The second P° level of four bosons on a centre of charge 4, by projecting the repulsion

Four identical spinless bosons of unit mass and charge −1 move around a fixed charge Z = 4. In the continuum and in atomic units, H = Σᵢ(pᵢ²/2 − 4/rᵢ) + Σᵢ<ⱼ 1/rᵢⱼ. The sector P° has L = 1 and odd parity, with multiplets at E₁ ≤ E₂ ≤ …. Enclose E₂.

Bounds and ranges are rounded outwards (lower ends down, upper ends up), with the blocks' levels rounded down. The shares kept and each step's gap come from the printed numbers.

Without repulsion the orbitals lie at −8/n², and P° begins with 1s³2p at −26; 1s³3p at −24.889; 1s³4p at −24.5. So E₂ ≥ −24.889. As Z → ∞ the second level becomes 1s³3p. The hydrogenic Slater integrals of 1s³3p, in units of Z, are F⁰ = 5/8 for 1s²; F⁰ = 1783/16384, G¹ = 891/65536 for 1s3p.

For a projector P on pair functions, Cauchy–Schwarz gives 1/r₁₂ ≥ P(P r₁₂ P)⁻¹P (Bazley). With a single function this replaces ⟨1/r₁₂⟩ by 1/⟨r₁₂⟩. At Z = 4 the six pairs of 1s³3p P° are:
pair | number | ⟨1/r₁₂⟩ | ⟨r₁₂⟩ | share kept
1s² S | 3 | F⁰ = 2.500 | 0.5469 | 73%
1s3p P° | 3 | F⁰ + G¹/3 = 0.4534 | 3.146 | 70%
Summed over pairs, that keeps 6.44 of a repulsion of 8.86.

Let P cover all pairs from 1s, 2p–3p, so that a boson outside this set feels no repulsion. Lower all omitted orbitals of each l to the first of them, written for instance ≥4p (Fox). This comparison Hamiltonian splits into blocks. The inner block, with all four in the set, has eight states, starting at −18.585 and −17.805. The others have infinitely degenerate levels. Here are the lowest few, one for each symmetry of the core, which is named by its largest component:
1s³ S + ≥4p: −18.486 − 8/16 ≥ −18.986
1s²2p P° + ≥2s: −14.691 − 8/4 ≥ −16.691
1s² S + ≥2s, ≥4p: −14.162 − 8/4 − 8/16 ≥ −16.662
The first undercuts −17.805, so E₂ ≥ −18.986.

Next we add hydrogenic shells or compact orbitals r^(l+j) exp(−8r), j = 0, 1, …, whose one-boson levels are also replaced by lower bounds. Compact (1,1) means one s and one p in all. At each step E₂ lies above the lesser of the two block columns, and below full CI in the same orbitals, all verified in interval arithmetic. Gaps are relative to 7.537, the best CI energy's rise above −24.889, and times leave out the integrals and the other moves.
step | added | states | inner block's second level | lowest other block | CI | gap | seconds | other moves tried, and their gaps
1 | 1s, 2p–3p | 8 | −17.805 | S + ≥4p at −18.986 | −14.862 | 55% | 0.2 | –
2 | 4p–5p | 44 | −18.526 | S + ≥6p at −18.703 | −16.546 | 29% | 0.05 | compact (1,1): 41%
3 | compact (1,1) | 170 | −17.908 | S + ≥6p at −18.084 | −16.827 | 17% | 0.09 | 6p–7p: 27%
4 | compact (2,2,1) | 774 | −17.602 | S + ≥6p at −17.778 | −17.139 | 8.5% | 0.4 | 6p–7p: 15%
5 | compact (3,3,2,1) | 2766 | −17.480 | S + ≥6p at −17.657 | −17.268 | 5.2% | 1.4 | 6p–7p: 6.9%
6 | 6p–7p | 4902 | −17.491 | S + ≥8p at −17.559 | −17.286 | 3.6% | 1.7 | compact (5,4,3,2): 3.7%
7 | compact (5,4,3,2) | 13184 | −17.441 | S + ≥8p at −17.510 | −17.345 | 2.2% | 3.4 | 8p–9p: 3.0%
8 | 8p–9p | 19602 | −17.441 | S + ≥10p at −17.465 | −17.345 | 1.6% | 5.6 | compact (7,6,5,4,3): 1.7%
9 | compact (7,6,5,4,3) | 94606 | −17.413 | S + ≥10p at −17.436 | −17.352 | 1.1% | 32 | 10p–11p: 1.3%
Step 2 moves the limiting block's ≥4p to ≥6p, worth 8(1/16 − 1/36) = 0.278, and the bound, now set by S + ≥6p, gains 0.283. Step 6 moves the limiting block's ≥6p to ≥8p, worth 8(1/36 − 1/64) = 0.0972, and the bound, now set by S + ≥8p, gains 0.098. The block S + ≥10p still limits the last step. Further shells weren't added, within the limits set on the ladder. Thus −17.436 ≤ E₂ ≤ −17.352, from step 9.

These diagnostics are uncertified, and use unrounded values. The last CI state's repulsion of 6.24 comes mainly from the pair symmetries below. The fourth column is the share that the projection misses in each step's own CI state. The last is how far the second inner level, whichever state that then is, falls if this symmetry's repulsion is dropped.
symmetry | pairs | repulsion | missed at steps 1–9 | fall
S | 2.99 | 5.90 | 26%, 26%, 6.5%, 2.7%, 1.8%, 1.8%, 1.4%, 1.4%, 0.94% | 6.64
P° | 3.00 | 0.340 | 29%, 1.5%, 1.7%, 1.5%, 1.4%, 0.66%, 0.58%, 0.58%, 0.38% | 0.847
In all 0.057 is missed, 98% of it in S pairs, against a last gap of 0.084 that includes a drop of 0.023 to the block S + ≥10p. Traces aside, the CI state (in brackets, the inner block's) has 2.993 (2.994) s and 1.007 (1.006) p bosons, and in unscreened orbitals it includes 46% (47%) 1s³5p, 27% (25%) 1s³6p, 6.4% (6.0%) 1s³3p and 4.8% (6.4%) 1s³4p.

The P° continuum starts at the lowest S level of three bosons, which a separate calculation puts in [−17.300, −17.299]. So E₂ is bound by 0.052 to 0.137. Step 9's other eigenvalues put E₁ in [−17.485, −17.421]. With the inner block's next level in place of its second, the best step gives only E₃ ≥ −17.436, which proves no gap above E₂.

Beyond first order, Δ = E₂ + (14/9)Z² − 2.21507Z lies in [−1.408, −1.323]. Projection and CI at other charges give:
Z = 6 (1s, 2p–5p + 25 compact): E₂ in [−44.157, −44.041], Δ in [−1.448, −1.331]
Z = 10 (1s, 2p–4p + 25 compact): E₂ in [−134.989, −134.718], Δ in [−1.585, −1.313]